A donor in a prolate valley

The masses along x, y and z are 1, 1 and 5. In effective atomic units H = ½p_x² + ½p_y² + 0.1p_z² − 1/r. Enclose E, the second level with L_z = m = 1 and odd parity under z → −z, in the 3D continuum.

Bounds are rounded outwards (lower ones down, upper ones up). Gaps and percentages come from the printed numbers.

Lowering every inverse mass to 0.2 leaves a Coulomb level with n = 4, so E ≥ −1/(2·0.2·4²) ≥ −0.15625.

To prove E ≥ ε, show that H − ε has at most one negative eigenvalue. For a share t of the kinetic energy, write H − ε = [t(p² + λ²)/2 − 1/r] + W. The bracket is diagonal in the Sturmians, which are Coulomb functions with the common exponent λ and ⟨1/r⟩ = 1. Its entries are tλn − 1, with n = radial nodes + ℓ + 1, so only the first few are negative. W is a sum of squares ‖Xψ‖². Projecting each Xψ on a few Sturmians can only lower it, and leaves a finite matrix (Bazley–Fox).

Take t = 0.2, λ = 0.84 and ε = −0.07057, so that W = 0.4(p_x² + p_y²) + 0.00001. Drop the last term, which is positive. Let c₁ to c₉ be ψ's coefficients on (nℓ) = 3d, 4d, 5d, 5g, 6d, 6g, 7d, 7g, 7i. The bracket is nonnegative on all others, and on these it gives
  −0.496c₁² − 0.328c₂² − 0.16c₃² − 0.16c₄² + 0.008c₅² + 0.008c₆² + 0.176c₇² + 0.176c₈² + 0.176c₉².
Projected on n ≤ 6, the term in p_x² + p_y² adds
  0.5729(c₁ + 0.3927c₂ − 0.04160c₃ + 0.5225c₄ − 0.08151c₅ + 0.1983c₆ − 0.04076c₇ + 0.07750c₈)²
  + 0.6464(c₂ + 0.4498c₃ − 0.03060c₄ − 0.2076c₅ + 0.5049c₆ − 0.1038c₇ + 0.1974c₈)²
  + 0.6462(c₃ − (√6/36)c₄ + (5√6/46)c₅ − (√15/138)c₆ − (13√6/138)c₇ + 0.4388c₈)²
  + 0.6689(c₄ + (6√10/215)c₆ − 0.09721c₈ + 0.6679c₉)²
  + 0.3757(c₅ − (√10/30)c₆ + (2/3)c₇ − (√55/30)c₈)²
  + 0.2188(c₆ + (√22/11)c₈ − (√770/154)c₉)²
  + 0.1680(c₇)²
  + 0.1680(c₈)²
  + 0.1680(c₉)².
The sum has the diagonal 0.0769, 0.407, 0.618, 0.669, 0.461, 0.424, 0.553, 0.566, 0.649. Eliminating c₉ down to c₁ gives the pivots 0.649, 0.561, 0.517, 0.376, 0.342, 0.325, 0.283, −0.048, 0.146. With only one negative pivot, E ≥ −0.07057.

Now every square is projected on n ≤ N + 1 and ℓ ≤ max ℓ + 1. The upper bound is Rayleigh–Ritz's on n ≤ N, with its own λ, and both are checked in interval arithmetic.
N | max ℓ | functions | λ | t | lower | upper | gap/binding | seconds, given λ
4 | 3 | 2 | 0.85 | 0.19 | −0.080 | −0.047 | 0.56 | 0.02
5 | 4 | 4 | 0.85 | 0.19 | −0.070 | −0.0504 | 0.33 | 0.02
7 | 6 | 9 | 0.85 | 0.17 | −0.0620 | −0.0571 | 0.082 | 0.02
9 | 8 | 16 | 0.85 | 0.16 | −0.05991 | −0.05876 | 0.019 | 0.02
12 | 11 | 30 | 0.85 | 0.16 | −0.059487 | −0.059396 | 0.0015 | 0.02
16 | 12 | 54 | 0.85 | 0.16 | −0.0594540 | −0.0594433 | 1.8e-4 | 0.03
22 | 14 | 98 | 0.85 | 0.16 | −0.05944997 | −0.05944858 | 2.3e-5 | 0.04
30 | 17 | 168 | 0.85 | 0.16 | −0.059449480 | −0.05944929 | 3.2e-6 | 0.06
42 | 21 | 310 | 1 | 0.11 | −0.0594494139 | −0.0594494102 | 6.2e-8 | 0.2
The binding energy obeys 0.0594494102 ≤ −E ≤ 0.0594494139, and relative gaps use its lower end. The earlier lower bounds fall short of the best upper one by 163% (heaviest mass) and 19% (the worked projection).

At N = 22 and ε = −0.05944997, W = 0.42(p_x² + p_y²) + 0.02p_z² + 0.00164997. Without the term in p_x² + p_y², the bound is −0.18; without p_z², the bound is −0.0645.

Keeping only the lowest angular momenta, at N = 22 and the same λ, with t searched afresh:
max ℓ | its weight in ψ at N = 42 (uncertified) | lower | upper
2 | 0.7993 | −0.073 | −0.047
4 | 0.1532 | −0.0641 | −0.0557
6 | 0.0382 | −0.06041 | −0.05848
8 | 0.0078 | −0.05962 | −0.05924
10 | 0.0013 | −0.059474 | −0.059414

The best Ritz function's moments (uncertified) are ⟨1/r⟩ ≈ 0.119, ⟨x² + y²⟩ ≈ 87.1, ⟨z²⟩ ≈ 43.4, ⟨p_x² + p_y²⟩ ≈ 0.0754 and ⟨p_z²⟩ ≈ 0.217.

Other levels, bounded the same way:
sector | level | lower | upper | level − E ≥ | ≤
m = 0, even in z | 1 | −0.791140 | −0.791084 | −0.731691 | −0.731634
m = 0, odd in z | 1 | −0.293309 | −0.293294 | −0.233860 | −0.233844
m = 1, even in z | 1 | −0.161259 | −0.161257 | −0.101810 | −0.101807
m = 1, odd in z | 1 | −0.098212 | −0.098209 | −0.038763 | −0.038759

Varying the mass along z:
mass along z | binding at least | at most
1.5 | 0.037073 | 0.037074
3.5 | 0.052015 | 0.052017
5 | 0.059449 | 0.059450
7 | 0.067018 | 0.067022